Bounds from closed walks for the Hubbard model on a chain with four-rings and four sites per cell at n = 1

Spin-½ electrons move on an infinite one-dimensional lattice with sites A, B, C and D in each cell. Each cell's bonds, with the far end's cell offset in brackets, are of five types:
  α: A–C
  β: A–D
  γ: B–C
  δ: A–B(1), B–A(1)
  ζ: B–B(1)
Coordination numbers are 4 for A, 5 for B, 2 for C, and 1 for D.

  H = −Σ_bonds t T_ij + Σ_sites U d_i,

with T_ij = Σ_σ (c†_iσ c_jσ + h.c.), n_i = n_i↑ + n_i↓ and d_i = n_i↑ n_i↓. Here t = 1 and U = 4. There is n = 1 electron per site, and e is the ground-state energy per site. What do closed walks prove about e and ⟨d⟩?

Bounds are rounded outwards (lower ones down, upper ones up). Gaps come from the printed bounds, as does the percentage after “at least”, which is rounded down.

The Langer–Mattis bound. The lattice is bipartite, so averaging over particle–hole conjugation makes every ⟨n_iσ⟩ = ½. Then b_iσ = (2n_i,−σ − 1)c_iσ has {b, b†} = 1 and ⟨{c, b†}⟩ = 0, so c and b obey Pauli's principle as two orbitals would. Since d = (c†b + b†c)/4 + n_σ/2, H is quadratic in them apart from U/4 per site, and a level ε of the hopping matrix gives the block [[ε, 0.5], [0.5, 0]] for each spin. Filling the negative levels gives
  e ≥ 1 − avg √(ε² + 1),
where avg is the mean over that matrix's spectrum. The Fermi sea in a staggered magnetic field ±Δ has ⟨d_i⟩ = ¼ − m_i², m_i being its staggered shift of ⟨n_i↑⟩. With |U|m² ≥ 2Δm − Δ²/|U|,
  e ≤ 1 + Δ²/4 − avg √(ε² + Δ²).

At wave number k the levels solve ε⁴ + (2 cos k)ε³ − (5 + 2 cos 2k)ε² + 1 = 0. Let w count the walks of j steps to each site. Then Σw², averaged over the start, is M_2j = avg ε^2j.
  From A, by j:
    1: 1 on B(−1), C, D, B(1). Σw² = 4.
    2: 4 on A; 3 on B; 1 on A(−2), B(−2), C(−1), C(1), A(2), B(2). Σw² = 31.
    3: 10 on B(−1), B(1); 7 on C; 5 on A(−1), A(1); 4 on D; 2 on B(−3), C(−2), C(2), B(3); 1 on A(−3), D(−2), D(2), A(3). Σw² = 335.
    4: 37 on B; 31 on A; 20 on B(−2), B(2); 15 on A(−2), C(−1), C(1), A(2); 5 on D(−1), D(1); 3 on B(−4), C(−3), C(3), B(4); 2 on A(−4), A(4); 1 on D(−3), D(3). Σw² = 4126.
  From B, by j:
    1: 1 on A(−1), B(−1), C, A(1), B(1). Σw² = 5.
    2: 5 on B; 3 on A; 2 on B(−2), C(−1), C(1), B(2); 1 on A(−2), D(−1), D(1), A(2). Σw² = 54.
    3: 13 on B(−1), B(1); 10 on A(−1), A(1); 8 on C; 3 on B(−3), C(−2), D, C(2), B(3); 2 on A(−3), A(3); 1 on D(−2), D(2). Σw² = 657.
    4: 54 on B; 37 on A; 31 on B(−2), B(2); 23 on C(−1), C(1); 20 on A(−2), A(2); 10 on D(−1), D(1); 5 on B(−4), C(−3), C(3), B(4); 3 on A(−4), A(4); 2 on D(−3), D(3). Σw² = 8391.
  From C, by j:
    1: 1 on A, B. Σw² = 2.
    2: 2 on B(−1), C, B(1); 1 on A(−1), D, A(1). Σw² = 15.
    3: 8 on B; 7 on A; 3 on B(−2), C(−1), C(1), B(2); 2 on A(−2), A(2); 1 on D(−1), D(1). Σw² = 159.
    4: 23 on B(−1), B(1); 15 on A(−1), C, A(1); 7 on D; 5 on B(−3), C(−2), C(2), B(3); 3 on A(−3), A(3); 2 on D(−2), D(2). Σw² = 1908.
    5: 91 on B; 68 on A; 51 on B(−2), B(2); 38 on C(−1), C(1); 35 on A(−2), A(2); 15 on D(−1), D(1); 8 on B(−4), C(−3), C(3), B(4); 5 on A(−4), A(4); 3 on D(−3), D(3). Σw² = 24219.
  From D, by j:
    1: 1 on A. Σw² = 1.
    2: 1 on B(−1), C, D, B(1). Σw² = 4.
    3: 4 on A; 3 on B; 1 on A(−2), B(−2), C(−1), C(1), A(2), B(2). Σw² = 31.
    4: 10 on B(−1), B(1); 7 on C; 5 on A(−1), A(1); 4 on D; 2 on B(−3), C(−2), C(2), B(3); 1 on A(−3), D(−2), D(2), A(3). Σw² = 335.
    5: 37 on B; 31 on A; 20 on B(−2), B(2); 15 on A(−2), C(−1), C(1), A(2); 5 on D(−1), D(1); 3 on B(−4), C(−3), C(3), B(4); 2 on A(−4), A(4); 1 on D(−3), D(3). Σw² = 4126.
Carried on to j = 6, this gives M_2 = (4 + 5 + 2 + 1)/4 = 3, M_4 = (31 + 54 + 15 + 4)/4 = 26, M_6 = (335 + 657 + 159 + 31)/4 = 295.5, M_8 = (4126 + 8391 + 1908 + 335)/4 = 3690, M_10 = 47995.5 and M_12 = 638286.5.

In x = ε², the square root has negative even derivatives and positive odd ones. So Gauss's quadrature overestimates its mean, and Radau's, with an extra node at x = 0, underestimates it.
  One Gauss node, at M_2: e ≥ 1 − √(3 + 1) ≥ −1.0000.
  One Radau node, at M_4/M_2 = 26/3 with weight M_2²/M_4 = 9/26, and Δ = 1.6: 1 + 0.64 − (17/26) × 1.6 − (9/26)√(26/3 + 2.56) gives e ≤ −0.5659.
More nodes are zeros of the orthogonal polynomials P_(j+1) = εP_j − a_j P_(j−1), with a_j = 3, 17/3, 421/102, 47181/14314, ≈3.1254, ≈4.4795. Numbers marked ≈ are rounded from exact fractions, which the later steps use. An equation with ≈ has rounded coefficients, and the nodes solve the exact one. Each sum is of weight × square root, and its bound is certified from unrounded values.
  Gauss, to M_6: 34x² − 435x + 421 = 0 at 1.05477 and 11.73934; 0.81794 × 1.43345 + 0.18206 × 3.56922 ≈ 1.82229, so e ≥ −0.8223.
  Radau, to M_8, Δ = 1.6: 842x² − 13548x + 34479 = 0 at 3.169149 and 12.921112; 0.456133 × 1.600000 + 0.412980 × 2.393564 + 0.130887 × 3.934604 ≈ 2.233295, so e ≤ −0.5932.
  Gauss, to M_10: x³ − 19.216x² + 80.936x − 38.7 ≈ 0 at 0.54723, 5.28357 and 13.38488; 0.66961 × 1.24388 + 0.22079 × 2.50671 + 0.10960 × 3.79274 ≈ 1.80206, so e ≥ −0.8021.
  Radau, to M_12, Δ = 1.5: x³ − 23.695x² + 153.01x − 222.13 ≈ 0 at 2.04154, 7.92601 and 13.72761; 0.37666 × 1.50000 + 0.41970 × 2.07160 + 0.11243 × 3.18999 + 0.09121 × 3.99720 ≈ 2.15768, so e ≤ −0.5951.
Walks of 16 steps give −0.7979 ≤ e ≤ −0.5955, and of 24 or 32 steps give −0.7973 ≤ e ≤ −0.5956, in <0.1 s. By Radau's rule the lower formula is at most −0.7971.

Anderson's bound instead spreads one cell of H − μN over equivalent terms of an operator h on the sites B0 A1 B1 C1 D1 B2, numbered from 1, and takes its lowest level over all particle numbers. Sites are named by position, so B1 is site B of cell 1. The best weights, at μ = 2, round to
  h = −T_24 − T_25 − T_34 − 2(T_12 + T_26)/2 − (T_13 + T_36)/2 + 4 d_2 + 1.49(d_1 + d_6)/2 + 2.51 d_3 + 4 d_4 + 4 d_5 − 2 n_2 − 0.74(n_1 + n_6)/2 − 1.26 n_3 − 2 n_4 − 2 n_5.
With 0, 1, 2, … electrons the lowest levels are about 0.00, −3.92, −7.19, −9.16, −10.48, −11.02, −11.278, −11.01, −10.47, −9.16, −7.19, −3.92, 0.00. The proved minimum gives e ≥ [−11.2779 + 2 × 4]/4 ≥ −0.8195.
Below, U varies, and the best bounds' gap is relative to |upper bound|.
U | Langer–Mattis | cluster | upper bound | gap
1 | −1.1544 | −1.2262 | −1.1096 | 4.0%
2 | −1.0034 | −1.0584 | −0.8784 | 14%
4 | −0.7973 | −0.8195 | −0.5956 | 34%
8 | −0.5574 | −0.5376 | −0.3473 | 55%
16 | −0.3366 | −0.3032 | −0.1835 | 65%
The cluster is better at U = 8 and 16. At large U the two formulas tend to −6/|U| and −3/|U|.

At U = 4, a matrix-product state of bond dimension 100 improves the upper bound to −0.6769, so at least 40% of the gap between the two 32-step bounds lies on the upper side. Thus −0.7973 ≤ e ≤ −0.6769. The lower bound comes from walks of 32 steps, by a separate certificate that is not shown. Since e is concave in U with slope ⟨d⟩, the chord to U = 8 gives ⟨d⟩ ≥ (−0.5376 + 0.6769)/4 ≥ 0.034, and that to U = 1 gives ⟨d⟩ ≤ (−0.6769 + 1.1544)/3 ≤ 0.160. Uncertified, the lower formula's slope is 0.083, and the best trial state has 0.105.